Freezing one spin at a time: a lower bound for a 12-site piece of the triangular lattice in the Hubbard model

The sites, with one orbital each, lie on a triangular grid:

   1
 2   3   4   5
   6       7   8
     9  10
  11  12

The 18 nearest-neighbour bonds are 1–2–3–4–5, 7–8, 9–10, 11–12, 1–3, 2–6, 3–6, 4–7, 5–7, 5–8, 6–9, 7–10, 9–11, 9–12 and 10–12. The Hamiltonian is H = −t Σ hᵢⱼ + U Σ nᵢ↑nᵢ↓, where hᵢⱼ = Σσ (c†ᵢσ cⱼσ + h.c.) hops along a bond. Here t = 1 and U = 1, so energies are in units of t.

We bound E₀, the lowest energy of this finite lattice model with 10 electrons, from below using only 12×12 matrices.

Bounds are rounded outwards (lower ones down, upper ones up), unless marked “about”. Gaps and percentages come from the printed numbers.

The one-electron levels are −3.1326, −2.4605 (twice), −0.2391 (twice), −0.1404, 1 (three times), 1.6996 (twice) and 2.2731, so 10 free electrons close a shell below a gap of 0.0987. Minimizing the one-body part and the interaction separately gives about −17.06. From above, the best determinant found, which breaks spin symmetry with |n↑ − n↓| up to 0.42, gives −14.983 and a Lanczos vector of spin 0 over 627,264 determinants gives E₀ ≤ −15.139, a correlation energy of 0.156.

Every multiplet has a state with five electrons of each spin. Write H = H↑ + H↓, where H↑ has the up spins' one-body terms and half of the interaction. The down electrons don't move in H↑ (a Falicov–Kimball model), so its minimum is found by freezing them on five sites, raising those by 0.5, and filling the lowest five levels. H↓ has the same minimum. There are 792 patterns, in 264 symmetry classes, and all were bounded in interval arithmetic in 0.01 s. These are the lowest eight and the highest two. A bond is cut if just one of its ends holds a frozen electron.

frozen on | equivalent patterns | bonds cut | moving electrons there | energy ≥
{2, 5, 7, 10, 11} | 3 | 11 | 1.24 | −7.8069
{1, 2, 5, 6, 12} | 3 | 10 | 1.28 | −7.7934
{2, 3, 4, 5, 8} | 3 | 7 | 1.31 | −7.7907
{2, 3, 4, 8, 9} | 3 | 12 | 1.28 | −7.7900
{2, 3, 5, 10, 11} | 3 | 13 | 1.27 | −7.7870
{2, 5, 9, 10, 11} | 3 | 11 | 1.27 | −7.7856
{2, 3, 4, 7, 8} | 3 | 8 | 1.30 | −7.7835
{2, 3, 5, 8, 12} | 3 | 11 | 1.32 | −7.7790
{2, 4, 6, 7, 10} | 3 | 10 | 1.85 | −7.4451
{3, 4, 6, 7, 10} | 3 | 9 | 1.89 | −7.4227

With {2, 5, 7, 10, 11} frozen, the filled levels are −2.952, −2.301, −2.200, −0.211 and −0.143, and the next is 0.262. Before rounding, the filled levels add up to the table's first energy, so E₀ ≥ 2×(−7.8069) = −15.6138. That closes 75% of the distance from −17.06 to the upper bound and leaves 304% of the correlation energy.

Nothing yet makes the frozen and the moving electrons share one density, as the two spins do at Sᶻ = 0 in any multiplet. Adding Σ wᵢ(nᵢ↑ − nᵢ↓) to H↑ and subtracting it from H↓ leaves H unchanged, and keeps the halves mirror images. A moving electron now pays wᵢ and a frozen one −wᵢ. The table gives mean densities per spin and site for the pattern above, each rounded on its own, and tuned values of w, with w₁ = 0.

equivalent sites | frozen | moving | trial state | w
1, 8, 11 | 1/3 | 0.46 | 0.41 | 0
2, 5, 12 | 2/3 | 0.32 | 0.35 | −0.07
3, 7, 9 | 1/3 | 0.37 | 0.39 | −0.05
4, 6, 10 | 1/3 | 0.51 | 0.51 | 0.05

lowest patterns now | bonds cut | filled levels' sum ≥ | Σw over the pattern | energy ≥
{2, 3, 4, 8, 9} | 12 | −7.8410 | −0.12 | −7.7210
{2, 3, 4, 8, 10} | 11 | −7.7376 | −0.02 | −7.7176
{1, 2, 4, 8, 10} | 11 | −7.6873 | 0.03 | −7.7173
{1, 2, 3, 4, 8} | 6 | −7.7872 | −0.07 | −7.7172
{1, 2, 4, 7, 8} | 8 | −7.7866 | −0.07 | −7.7166
{2, 5, 7, 10, 11} | 11 | −7.8565 | −0.14 | −7.7165

So E₀ ≥ 2×(−7.7210) = −15.4420, and the gap shrinks by 36%, to 194% of the correlation energy. For other U and electron numbers N the same steps give:

U | N | a lowest pattern at w = 0 | bonds cut | E₀ ≥ | with tuned w | E₀ ≤ (determinant)
−4 | 10 | {1, 5, 6, 10, 11} | 13 | −30.132 | −29.717 | −27.542
0.5 | 10 | {2, 5, 7, 10, 11} | 11 | −16.264 | −16.182 | −15.993
2 | 10 | {2, 5, 7, 10, 11} | 11 | −14.471 | −14.179 | −13.068
4 | 10 | {2, 5, 7, 10, 11} | 11 | −12.672 | −12.332 | −9.965
8 | 10 | {2, 5, 8, 10, 11} | 11 | −10.467 | −10.186 | −6.848
16 | 10 | {2, 5, 8, 10, 11} | 11 | −8.812 | −8.403 | −5.127
1 | 4 | {1, 2} | 3 | −11.101 | −11.047 | −10.920
1 | 6 | {1, 8, 11} | 6 | −15.646 | −15.413 | −15.318
1 | 8 | {2, 4, 8, 11} | 10 | −15.775 | −15.643 | −15.370
1 | 12 | {2, 3, 5, 7, 9, 12} | 15 | −15.240 | −14.473 | −14.215
1 | 14 | {1, 2, 3, 5, 7, 8, 9} | 10 | −12.058 | −11.839 | −11.346
1 | 16 | {1, 2, 3, 4, 6, 7, 9, 10} | 6 | −8.745 | −8.503 | −8.112